Bottom of the lowest band, from local energies, in a tetragonal lattice with space group P4mm

A particle in the infinite continuum has H = −∇² + V, where

V = −0.2 C₁ − 0.2 C₂ + 0.1 C₃
C₁ = cos z
C₂ = sin z
C₃ = cos x cos z + cos y cos z

The coordinates are the phases bᵢ·r of the cell's reciprocal basis, so ∇² = ∂x² + ∂y² + 0.75∂z², with energies in units of ħ²b₁²/2m. Reciprocal vectors G = (h, j, l) have integer entries, and |G|² = h² + j² + 0.75l². Bound the least energy E₀, which is measured from V's mean.

Bounds are rounded outwards (lower ones down, upper ones up). Percentages come from the printed numbers.

Term by term V ≥ −(0.2×1 + 0.2×1 + 0.1×2) = −0.6, and subdividing the cell proves V ≥ v = −0.448. To improve on E₀ ≥ −0.448, write H = (∇ + ∇S)†·(∇ + ∇S) + ε, with S real and periodic. Here ε = V + ∇²S − |∇S|² is the local energy of exp(−S). The first term is nonnegative and annihilates exp(−S), so min ε ≤ E₀ ≤ max ε (Barta).

Build S from C₁, C₂ and C₃. Each symmetrized wave C below has −∇²C = tC, so its coefficient in ∇Cᵢ·∇Cⱼ is that in CᵢCⱼ times (tᵢ + tⱼ − t)/2.

wave | t | size at most
C₁ | 0.75 | 1
C₂ | 0.75 | 1
C₃ | 1.75 | 2
C₄ = cos x + cos y | 1 | 2
C₅ = cos x cos y | 2 | 1
C₆ = cos 2z | 3 | 1
C₇ = sin 2z | 3 | 1
C₈ = cos 2x + cos 2y | 4 | 2
C₉ = cos x cos 2z + cos y cos 2z | 4 | 2
C₁₀ = cos x sin 2z + cos y sin 2z | 4 | 2
C₁₁ = cos x cos y cos 2z | 5 | 1
C₁₂ = cos 2x cos 2z + cos 2y cos 2z | 7 | 2

C₁² = 1/2 + (1/2) C₆, so |∇C₁|² = 3/8 − (3/8) C₆
C₁C₂ = (1/2) C₇, so ∇C₁·∇C₂ = −(3/8) C₇
C₁C₃ = (1/2) C₄ + (1/2) C₉, so ∇C₁·∇C₃ = (3/8) C₄ − (3/8) C₉
C₂² = 1/2 − (1/2) C₆, so |∇C₂|² = 3/8 + (3/8) C₆
C₂C₃ = (1/2) C₁₀, so ∇C₂·∇C₃ = −(3/8) C₁₀
C₃² = 1/2 + C₅ + (1/2) C₆ + (1/4) C₈ + C₁₁ + (1/4) C₁₂, so |∇C₃|² = 7/8 + (3/4) C₅ + (1/8) C₆ − (1/16) C₈ − (3/4) C₁₁ − (7/16) C₁₂

For S = s₁C₁ + s₂C₂ + s₃C₃, ε has mean −0.375 s₁² − 0.375 s₂² − 0.875 s₃², and its terms include C₁ times −0.2 − 0.75 s₁, C₂ times −0.2 − 0.75 s₂ and C₃ times 0.1 − 1.75 s₃.

The coefficients −4/15, −4/15 and 2/35 would make ∇²S cancel V. Tuned for a term-by-term estimate, S = −0.26 C₁ − 0.26 C₂ + 0.057 C₃ gives
ε = −0.053542875 − 0.005 C₁ − 0.005 C₂ + 0.00025 C₃ + 0.011115 C₄ − 0.00243675 C₅ − 0.000406125 C₆ + 0.0507 C₇ + 0.0002030625 C₈ − 0.011115 C₉ − 0.011115 C₁₀ + 0.00243675 C₁₁ + 0.0014214375 C₁₂.
The waves add up to at most 0.13642 in size, so E₀ ≥ −0.1900.

Tuned for the true minimum, S = −0.17 C₁ − 0.2 C₂ + 0.058 C₃ gives
ε = −0.028781 − 0.0725 C₁ − 0.05 C₂ − 0.0015 C₃ + 0.007395 C₄ − 0.002523 C₅ − 0.004583 C₆ + 0.0255 C₇ + 0.00021025 C₈ − 0.007395 C₉ − 0.0087 C₁₀ + 0.002523 C₁₁ + 0.00147175 C₁₂.
At (π, π, π/2), ε ≈ −0.1113, and subdivision proves −0.1125 ≤ ε ≤ 0.087 everywhere.

Since min ε is concave in S, it can be maximized numerically, and then proved by subdivision. The listed waves join S in order of their terms' sizes in the last ε above. The shortfall is measured from the upper end of −0.053385 ≤ E₀ ≤ −0.053384, which Ritz's method and a Schur complement give in 802 fully symmetric functions (the ground state is positive, so it has that symmetry).

waves in S | rounded coefficients of C₁, C₂, C₃ | E₀ ≥ | relative shortfall | time
C₁, C₂ and C₃ | −0.17, −0.20, 0.058 | −0.1115 | 109% | 55 ms
+ C₇, C₁₀ | −0.21, −0.24, 0.060 | −0.0919 | 72% | 87 ms
+ C₄, C₆, C₉ | −0.25, −0.25, 0.056 | −0.0638 | 20% | 0.2 s
+ C₅, C₈, C₁₁, C₁₂ | −0.25, −0.25, 0.055 | −0.0605 | 13% | 0.5 s
+ 12 more from the previous row's ε | −0.26, −0.26, 0.056 | −0.0549 | 2.8% | 0.7 s
+ 24 more from the previous row's ε | −0.26, −0.26, 0.056 | −0.05380 | 0.78% | 1.5 s

Second-order perturbation theory gives −0.2²×(1/2)/0.75 − 0.2²×(1/2)/0.75 − 0.1²×(1/2)/1.75 ≈ −0.05619, which is provably too low, by about 5.3% of |E₀|.

Scale V by λ, and compare the first row's bound and relative shortfall with those of the Schur complement on the 6 functions of least t, which lowers λV among the rest to a floor proved afresh for each λ. Barta's bounds use the unrounded coefficients.

λ | E₀ at most | floor of λV | rounded coefficients in S | Barta | Schur
0.25 | −0.003499685 | −0.112 | −0.060, −0.064, 0.015 | −0.00951 (172%) | −0.003499768 (0.0024%)
1 | −0.053384 | −0.448 | −0.17, −0.20, 0.058 | −0.1115 (109%) | −0.053463 (0.15%)
4 | −0.593 | −1.79 | −0.33, −0.49, 0.20 | −0.843 (42%) | −0.628 (5.9%)
16 | −4.16 | −7.16 | −0.49, −1.0, 0.59 | −4.79 (15%) | −5.99 (44%)

Barta's bound is the higher only at λ = 16.